Ground state of a quantum tree with five Dirichlet ends

The wires are BD of length 1; AC, CE, DF, EG, GH, BO, DO, EO of length 2; AB, GI, AO, CO of length 4. On each, the Hamiltonian is −d²/dx². At an end marked O, ψ = 0. At the vertices A to I, ψ is continuous and its outgoing slopes add up to zero. Bound the lowest level λ₁.

Bounds are rounded outwards (lower ones down, upper ones up), and the tabulated energies are rounded up. Gaps come from the printed bounds.

The total length is 33, and cutting DF, EG, GH or GI would isolate a part from O, so rearrangement onto an interval with one free end gives λ₁ ≥ π²/4356 ≥ 0.00226.

The torsion function w solves −w″ = 1. Its vertex values, named after the vertices, obey Σ(own − neighbour's)/ℓ = Σℓ/2, summed over a vertex's wires, of lengths ℓ:

4A − B − 2C = 20
−A + 7B − 4D = 14
−2A + 5C − 2E = 16
−2B + 4D − F = 5
−C + 3E − G = 6
−D + F = 2
−2E + 5G − 2H − I = 16
−G + H = 2
−G + I = 8

So (A, B, C, D, E, F, G, H, I) = (188, 108, 202, 100, 221, 124, 389, 413, 485)/12.

wire | ℓ | w, with x from the first end | maximum | ∫w | ∫w²
AB | 4 | 47/3 + x/3 − x²/2 | 283/18 at x = 1/3 | 164/3 | 763
AC | 2 | 47/3 + 19x/12 − x²/2 | 16.92 at x = 19/12 | 199/6 | 550
BD | 1 | 9 − x/6 − x²/2 | 9 at B | 35/4 | 77
CE | 2 | 101/6 + 43x/24 − x²/2 | 18.44 at x = 43/24 | 431/12 | 645
DF | 2 | 25/3 + 2x − x²/2 | 31/3 at F | 58/3 | 188
EG | 2 | 221/12 + 8x − x²/2 | 389/12 at G | 103/2 | 1359
GH | 2 | 389/12 + 2x − x²/2 | 413/12 at H | 135/2 | 2279
GI | 4 | 389/12 + 4x − x²/2 | 485/12 at I | 151 | 5723
AO | 4 | 47/3 − 23x/12 − x²/2 | 47/3 at A | 110/3 | 419
BO | 2 | 9 − 7x/2 − x²/2 | 9 at B | 29/3 | 60
CO | 4 | 101/6 − 53x/24 − x²/2 | 101/6 at C | 39 | 476
DO | 2 | 25/3 − 19x/6 − x²/2 | 25/3 at D | 9 | 52
EO | 2 | 221/12 − 197x/24 − x²/2 | 221/12 at E | 229/12 | 239

For a positive function, the least value of −w″/w is a lower bound (Barta), so λ₁ ≥ 1/max w ≥ 0.02474. As a trial state, w gives λ₁ ≤ ∫w/∫w² ≈ 535.25/12830, at most 0.04172.

Grounding one more vertex (ψ = 0 there) gives a lowest level of at most λ₂. The new torsion function peaks at 73/2 for A, 119/3 for B, 32 for C, 40 for D, 22 for E, 40.23 for F, 12.67 for G, 18.89 for H and 16.02 for I. With G grounded it has A = 450/37, B = 3940/481, C = 4920/481, D = 3749/481, E = 2602/481, F = 4711/481, H = 2, I = 8 and peaks on AB, so Barta gives λ₂ ≥ 0.0789.

The energy of w is 535.25/12830 ≈ 0.04172, and its variance is 33/12830 − 0.04172² ≈ 0.000832. Temple's bound is 0.04172 − 0.000832/(0.0789 − 0.04172), so λ₁ ≥ 0.01934, no better than Barta's 0.02474. Each further step solves −v″ = w and replaces w by v. The table gives its energy and variance, and Temple's bound both with λ₂ ≥ 0.0789 and with λ₂ ≥ 0.108, which an exact count of levels proves.

step | upper | variance | lower, with 0.0789 | with 0.108 | smaller gap/upper | time so far
1 | 0.04172 | 0.000832 | 0.01934 | 0.02916 | 30% | <1 ms
2 | 0.03516 | 5.70×10⁻⁵ | 0.03385 | 0.03437 | 2.2% | 2 ms
3 | 0.034469 | 5.7×10⁻⁶ | 0.034340 | 0.034391 | 0.23% | 4 ms
4 | 0.03439967 | 5.72×10⁻⁷ | 0.0343868 | 0.0343918 | 0.023% | 5 ms